Pairing of 16 active spin-½ fermions in an evenly spaced ladder of 6-fold levels: quasi-spin bounds

The model keeps five levels at ε = 0, 1, 2, 3, 4 (in model units), with room for Ω = 3, 3, 3, 3, 3 time-reversed pairs. All 16 spin-½ fermions are paired (seniority 0). With p_j pairs in level j, and S₊ = Σ S_j₊ creating a pair in any state,
H = 2 p₂ + 4 p₃ + 6 p₄ + 8 p₅ − G S₊S₋, G = 0.25.
Bound the lowest energy E in this sector.

Bounds are rounded outwards (lower ones down, upper ones up), and the terms that go into them to the safe side. Gaps come from the printed numbers, unless stated otherwise.

The levels are quasi-spins 3/2, 3/2, 3/2, 3/2, 3/2, with S_j₊S_j₋ = p_j(Ω_j − p_j + 1). The Fermi sea p = (3, 3, 2, 0, 0) gives E ≤ 14 − 0.25·(3·1 + 3·1 + 2·2) = 11.5. The total quasi-spin is ≤ 15/2, so its Casimir gives S₊S₋ ≤ 8·8 = 64 and E ≥ 14 − 0.25·64 = −2. The state φ that attains 64 fills each level to 8/15, and has energy (8/15)·60 − 16 ≤ 16.00.

Cauchy–Schwarz. Here the hole ordering S₊S₋ = S₋S₊ + 1 does better. With weights w = 0.12, 0.18, 0.22, 0.26, 0.22 of sum 1, S₋S₊ ≤ Σ S_j₋S_j₊/w_j, so H ≥ Σ f_j(p_j) − 0.25 with convex f_j:
f₁ = −(0.25/0.12)(p + 1)(3 − p), increments −2.08, 2.08, 6.25
f₂ = 2 p − (0.25/0.18)(p + 1)(3 − p), increments 0.61, 3.39, 6.17
f₃ = 4 p − (0.25/0.22)(p + 1)(3 − p), increments 2.86, 5.14, 7.41
f₄ = 6 p − (0.25/0.26)(p + 1)(3 − p), increments 5.04, 6.96, 8.88
f₅ = 8 p − (0.25/0.22)(p + 1)(3 − p), increments 6.86, 9.14, 11.41
The 8 smallest increments end at 6.17 (next: 6.25) and give p = (2, 3, 2, 1, 0), so E ≥ −6.25 + 6 + 4.59 + 2.153 − 3.41 − 0.25 ≥ 2.83.

Pair vibrations (RPA). Close the lowest three levels, with nine pairs and energy 18. Let b = S_j₋/√Ω_j above and S_j₊/√Ω_j below. Then b†b is at most the number of excitations and [b, b†] ≤ 1, so Bogoliubov's sum of squares for true bosons, if stable, still bounds H from below. Give the bosons the coupling 0.11, and bound the other 0.14 of G by the Casimir. The modes solve
3/z + 3/(z − 2) + 3/(z − 4) + 3/(6 − z) + 3/(8 − z) = 1/0.11.
At z = 4.738 the left side is at most 0.6332 + 1.0957 + 4.0651 + 2.3772 + 0.9197 < 1/0.11, so this chemical potential is stable, and the roots below that are ≤ 0.28, 2.362 and 4.738. Their shifts from the closed levels give the zero-point energy, and the missing pair counts at the chemical potential, so E ≥ 18 − 4.738 − (0.28 − 0) − (2.362 − 2) − (4.738 − 4) − 0.14·64 ≥ 2.92.

Two-level pieces. Write H as a sum of four pieces, each with one step of the spectrum and a share of G, so that E is at least the sum of their minima. With q pairs above level k, a piece is tridiagonal in q, for two quasi-spins that Perron–Frobenius makes maximal.
k | piece | quasi-spins | q | lowest ≥
1 | 2 q − 0.0075 S₊S₋ | 3/2, 6 | 5 to 8 | 9.673
2 | 2 q − 0.1 S₊S₋ | 3, 9/2 | 2 to 8 | 0.816
3 | 2 q − 0.1125 S₊S₋ | 9/2, 3 | 0 to 6 | −3.083
4 | 2 q − 0.03 S₊S₋ | 6, 3/2 | 0 to 3 | −1.258
Piece 1 has diagonal (9.6775, 11.655, 13.6625, 15.7) and off-diagonal −0.0075·(√126, √168, √120). Shifted by −9.673, its pivots are 0.00450, 0.407, 3.97, 6.0 > 0.
Piece 2 has diagonal (1.8, 2.9, 4.4, 6.3, 8.6, 11.3, 14.4) and off-diagonal −0.1·(√126, √240, √300, √288, √210, √96). Shifted by −0.816, its pivots are 0.984, 0.804, 0.597, 0.460, 1.52, 9.10, 13 > 0.
Piece 4 has diagonal (−1.2, 0.65, 2.62, 4.71) and off-diagonal −0.03·(√120, √168, √126). Shifted by 1.258, its pivots are 0.0580, 0.0459, 0.586, 5.8 > 0.
Summing all four, E ≥ 6.14.

Barta. No off-diagonal element of H is positive, so E is at least the least local energy Hψ/ψ of any ψ > 0. With the amplitude Π x_j^p_j on each placement of the 8 pairs, Hψ/ψ = Σ 2ε_j p_j − G[8 + (Σ p_j/x_j)(Σ (Ω_j − p_j) x_j)]. For x = 1, 0.848, 0.56, 0.272, 0.24, the five lowest of the 155 fillings p and the highest are
(0, 0, 2, 3, 3): 50 − 0.25·(8 + 27.101·6.104) ≥ 6.64
(2, 0, 0, 3, 3): 42 − 0.25·(8 + 25.53·5.224) ≥ 6.65
(3, 2, 0, 3, 0): 22 − 0.25·(8 + 16.388·3.248) ≥ 6.69
(3, 3, 2, 0, 0): 14 − 0.25·(8 + 10.11·2.096) ≥ 6.70
(3, 3, 0, 2, 0): 18 − 0.25·(8 + 13.891·2.672) ≥ 6.72
(0, 3, 2, 0, 3): 38 − 0.25·(8 + 19.61·4.376) ≥ 14.54
So E ≥ 6.64.

The projected BCS state (S₁₊ + 0.66 S₂₊ + 0.36 S₃₊ + 0.18 S₄₊ + 0.11 S₅₊)⁸|0⟩/8! has a squared norm of about 0.0213, the t⁸ coefficient of (1 + t)³ (1 + 0.4356 t)³ (1 + 0.1296 t)³ (1 + 0.0324 t)³ (1 + 0.0121 t)³. It has ⟨p⟩ ≈ 2.78, 2.52, 1.74, 0.679, 0.282 and, from unrounded values, Σ 2ε_j⟨p_j⟩ ≤ 18.3401 and ⟨S₊S₋⟩ ≥ 39.6911, so E ≤ 18.3401 − 0.25·39.6911 ≤ 8.418. Barta's least and greatest local energies Hψ/ψ for a converged ψ > 0 (155 components, 20 ms) give 8.384 ≤ E ≤ 8.385, with ⟨p⟩ ≈ 2.77, 2.52, 1.74, 0.673, 0.294. That upper bound is a gain of 3.115 on the sea, of which this projected state misses 1.1%.

The column G = 0.25 gives the gap from each lower bound above to 8.385, as a share of that gain. The other two use their own gains, and retuned, unrounded bounds.
method | G = 0.0625 | G = 0.25 | G = 1 | time
Casimir | 3050% | 333% | 42% | <1 ms
Cauchy–Schwarz | 1148% | 178% | 67% | 40 ms
bosons | 153% | 175% | 29% | 0.1 s
two-level pieces | 485% | 72% | 3.1% | 70 ms
Barta | 307% | 56% | 2.8% | 40 ms